Two strictly correlated electrons in a super-Gaussian cloud with a dome-shaped core

In continuous three-dimensional space, two electrons have a density ρ that is the sum of a part ∝ (1 − r²/4) for r < 2, holding 0.8, and a part ∝ exp(−r³/27), holding 1.2. Pairs at distance d repel with w = 1/d. V is the least mean repulsion of any plan, a joint distribution of the two positions with density ρ.

Bounds on the repulsion are rounded outwards (lower ones down, upper ones up). Gaps come from the printed numbers.

The distance is at most r₁ + r₂, with equality on opposite sides of the centre. Its mean is therefore at most ∫rρ ≈ 0.8·1.25 + 1.2·2.679 ≈ 4.215, and as w is falling and convex, V ≥ w(∫rρ) ≥ 0.237. Placing the second electron at −r₁ gives V ≤ ∫ρ/(4r) ≤ 0.323. Convexity also makes it best to match small radii with large ones, since swapping partners brings two distances closer together whenever one pair has both larger radii. With N(r) the mean number within r, the optimal plan has N(r₁) = t and N(r₂) = 2 − t, for t uniform in (0, 1). The two radii meet at r = 1.82.

To bound its energy, cut t into K equal slices. Since w is convex, a pair's mean repulsion in a slice is at least w at its mean distance (Jensen), and at most the chord of w there, drawn across all distances that the positions' ranges allow (w at the least, if they are unbounded). For K = 5, with the chords from unrounded radii:
t | inner radius | outer radius | mean distance | repulsion ≥ | ≤
0 to 0.2 | 0 to 0.913 | 3.64 to ∞ | 0.6757 + 4.176 | 0.2061 | 0.2745
0.2 to 0.4 | 0.913 to 1.18 | 3.10 to 3.64 | 1.06 + 3.35 | 0.2267 | 0.2288
0.4 to 0.6 | 1.18 to 1.40 | 2.65 to 3.10 | 1.2947 + 2.8717 | 0.2400 | 0.2416
0.6 to 0.8 | 1.40 to 1.60 | 2.22 to 2.65 | 1.5000 + 2.4402 | 0.2537 | 0.2555
0.8 to 1 | 1.60 to 1.82 | 1.82 to 2.22 | 1.707 + 1.999 | 0.2698 | 0.2718

Averaging over the slices, with the last upper bound standing for V in gap/V:
K | V ≥ | V ≤ | gap/V | time
1 | 0.237 | 0.549 | 130% | <0.01 s
2 | 0.238 | 0.309 | 30% | <0.01 s
5 | 0.23926 | 0.25444 | 6.3% | 0.01 s
20 | 0.23945 | 0.24136 | 0.80% | 0.02 s
100 | 0.239475 | 0.239682 | 0.086% | 0.1 s
500 | 0.2394782 | 0.2395035 | 0.011% | 0.5 s

The dual certificate is the Kantorovich potential u, with u′(r) = w′(r + f), where f is the partner's radius, and u(∞) = 0. Then u(r₁) + u(r₂) − w(d) is greatest on the plan, where it equals 0.453, so V = ∫ρu − 0.453. Uncertified values:
r | N(r) | f | w(r + f) | u(r) | u(f)
0.33 | 0.010 | 5.04 | 0.186 | 0.443 | 0.196
0.56 | 0.050 | 4.41 | 0.201 | 0.435 | 0.219
0.82 | 0.148 | 3.84 | 0.215 | 0.423 | 0.244
1.1 | 0.330 | 3.27 | 0.229 | 0.410 | 0.272
1.2 | 0.413 | 3.07 | 0.234 | 0.404 | 0.283
1.4 | 0.600 | 2.65 | 0.247 | 0.393 | 0.307
1.5 | 0.700 | 2.44 | 0.254 | 0.386 | 0.320
1.7 | 0.895 | 1.99 | 0.271 | 0.373 | 0.351
1.9 | 1.055 | 1.75 | 0.274 | 0.358 | 0.369
2.4 | 1.281 | 1.52 | 0.255 | 0.323 | 0.385
3.1 | 1.602 | 1.183 | 0.233 | 0.281 | 0.405
3.8 | 1.843 | 0.838 | 0.216 | 0.246 | 0.422